Lehmann's bounds on two ¹A′ levels of BHeH⁶⁺ (isosceles triangle with apex angle 120°, R = 1 bohr)

Two electrons move in the continuum around fixed nuclei: B and H are each a distance R from He, at an angle of 120°, where R = 1. In atomic units Ĥ = h₁ + h₂ + 1/r₁₂, with h = −∇²/2 − 5/r_B − 2/r_He − 1/r_H. Energies omit the nuclear repulsion, 2/1 + 10/1 + 5/1.732 ≈ 14.887. The point group is Cs, with B at (0.45, 0, 0), He at (−0.52, −0.24, 0) and H at (−1.21, 0.48, 0). In the sector ¹A′ (totally symmetric), the levels are E₀ ≤ E₁ ≤ …, with each multiplet counted once. Enclose the lowest few together.

Energy bounds are rounded outwards (lower ones and ρ down, upper ones up), and certified gaps are rounded up. The height above E₀ and its percentage come from the printed bounds.

The states of h below −2.64 are counted by the eigenvalues above 1 of its Birman–Schwinger kernel. Expanding that in 1518 Sturmians, with a bound on the rest, shows that eigenvalue number 14 is at most 0.968, so there are only 13: 9×a′ + 4×a″. Gaussian orbitals |i⟩ approximate those, and 5×a′ + 2×a″ more allow for correlation. Bounds on their residuals prove h ≥ Σ eᵢ|i⟩⟨i| − 2.64(1 − P), where P projects on all 20. These are the main ones used below, with their radius about the centre of charge, their mean inverse distance from each kind of centre (which shows where they sit) and their e:

orbital | √⟨r²⟩ | ⟨1/r_B⟩ | ⟨1/r_He⟩ | ⟨1/r_H⟩ | e
1a′ | 0.556 | 4.98 | 1.02 | 0.58 | −15.104
2a′ | 0.784 | 1.26 | 2.36 | 0.97 | −7.579
3a′ | 1.02 | 1.29 | 0.97 | 0.71 | −5.490
4a′ | 1.4 | 1.33 | 0.67 | 0.48 | −4.830
5a′ | 1.3 | 1.00 | 1.05 | 1.30 | −4.217
6a′ | 1.4 | 0.88 | 1.07 | 0.89 | −3.738
7a′ | 1.8 | 0.71 | 0.88 | 0.57 | −3.327

Without repulsion a configuration has its bare energy, the sum of its e. A state with an electron outside P is only known to lie above −15.104 − 2.64 = −17.744, a ceiling on every bound from these orbitals. Bazley's projection restores part of the repulsion: by Cauchy–Schwarz, 1/r₁₂ is at least the operator that is (Q r₁₂ Q)⁻¹ on a set Q of configurations and 0 elsewhere, so that replacement lowers every level.

Alone in Q, a configuration is lifted by 1/⟨r₁₂⟩, which is less than its true ⟨1/r₁₂⟩, while the others stay at their bare energies. The lowest few are:

sector | configuration | bare | ⟨r₁₂⟩ | bare + 1/⟨r₁₂⟩ | ⟨1/r₁₂⟩
¹A′ | (1a′)² | −15.104 − 15.104 = −30.208 | 0.4405 | −27.94 | 3.11
¹A′ | 1a′ 2a′ | −15.104 − 7.579 = −22.683 | 1.023 | −21.71 | 1.27
¹A′ | 1a′ 3a′ | −15.104 − 5.490 = −20.594 | 0.9779 | −19.57 | 1.34
¹A′ | 1a′ 4a′ | −15.104 − 4.830 = −19.934 | 1.090 | −19.02 | 1.29
¹A′ | 1a′ 5a′ | −15.104 − 4.217 = −19.321 | 1.494 | −18.65 | 0.983
¹A′ | 1a′ 6a′ | −15.104 − 3.738 = −18.842 | 1.444 | −18.15 | 0.900
¹A′ | 1a′ 7a′ | −15.104 − 3.327 = −18.431 | 1.768 | −17.87 | 0.711

That projection supplies a ρ ≤ Eₙ. Take the lowest n Ritz functions ψ of K correlated Gaussians, with upper bounds λ and residuals r = (Ĥ − λ)ψ. If their matrix of (Ĥ − x)(Ĥ − ρ) has k negative eigenvalues, then at least k levels lie between x and ρ, so Eₙ₋ₖ > x. That is Lehmann's bound. Even with half its kinetic energy, h is certified to stay above −30. So with T the electrons' kinetic energy and any s > 0, Ĥ + c ≥ (T + s)/2 for c = 60 + s/2. Dividing the product by Ĥ + c gives a weighted bound, in which (ρ + c)μ takes the place of ‖r‖² when x is near λ, for a certified μ ≥ 2⟨r|(T + s)⁻¹|r⟩. For comparison, "one by one" estimates the gap from applying that to single functions from the top down, each taking as its ρ the better of the result for the level above and Bazley's bound on it.

¹A′ has 14·15/2 (a′⊗a′) + 6·7/2 (a″⊗a″) = 126 configurations. With Q made from the lowest orbitals:

orbitals | size of Q | E₀ ≥ | E₁ ≥ | E₂ ≥
1 | 1 | −27.938 | −22.683 | −20.594
2 | 3 | −27.903 | −21.676 | −20.594
3 | 6 | −27.900 | −21.674 | −19.934
4 | 7 | −27.897 | −21.673 | −19.934
6 | 16 | −27.837 | −21.627 | −19.567
9 | 31 | −27.831 | −21.617 | −19.548
13 | 55 | −27.829 | −21.616 | −19.516
16 | 88 | −27.691 | −21.565 | −19.507
20 | 126 | −27.554 | −21.530 | −19.441

Take n = 2, ρ = −19.441, s = 20 and c = 70. In brackets is each Ritz value's gap to its weighted lower bound, with both rounded outwards:

K | λ₀ | λ₁ | seconds
8 | −27.134 (2.307) | −21.237 (7.257) | 0.1
16 | −27.230 (0.362) | −21.413 (2.104) | 0.4
32 | −27.251 (0.053) | −21.461 (0.504) | 0.8
64 | −27.2541 (0.0077) | −21.471 (0.060) | 2.1
128 | −27.25453 (0.00078) | −21.4723 (0.0057) | 6.8
256 | −27.25456 (0.00020) | −21.4724 (0.0012) | 25

At K = 256, the certified gaps compare with the estimates from the matrix's diagonal alone:

level | ‖r‖²/(ρ − λ) | unweighted gap | μ(ρ + c)/(ρ − λ) | weighted gap | one by one
E₀ | 3.99/7.81356 ≈ 0.51 | 0.52 | 2.94×10⁻⁵·50.559/7.81356 ≈ 0.00019 | 0.00020 | 0.00025
E₁ | 4.17/2.0314 ≈ 2.1 | 2.1 | 4.56×10⁻⁵·50.559/2.0314 ≈ 0.0011 | 0.0012 | 0.0011

level | leading configurations (uncertified) | best enclosure | height above E₀
E₀ | (1a′)² 98% | [−27.25476, −27.25456] | —
E₁ | 1a′ 2a′ 97% | [−21.4736, −21.4724] | [5.78096, 5.78236] (±0.012%)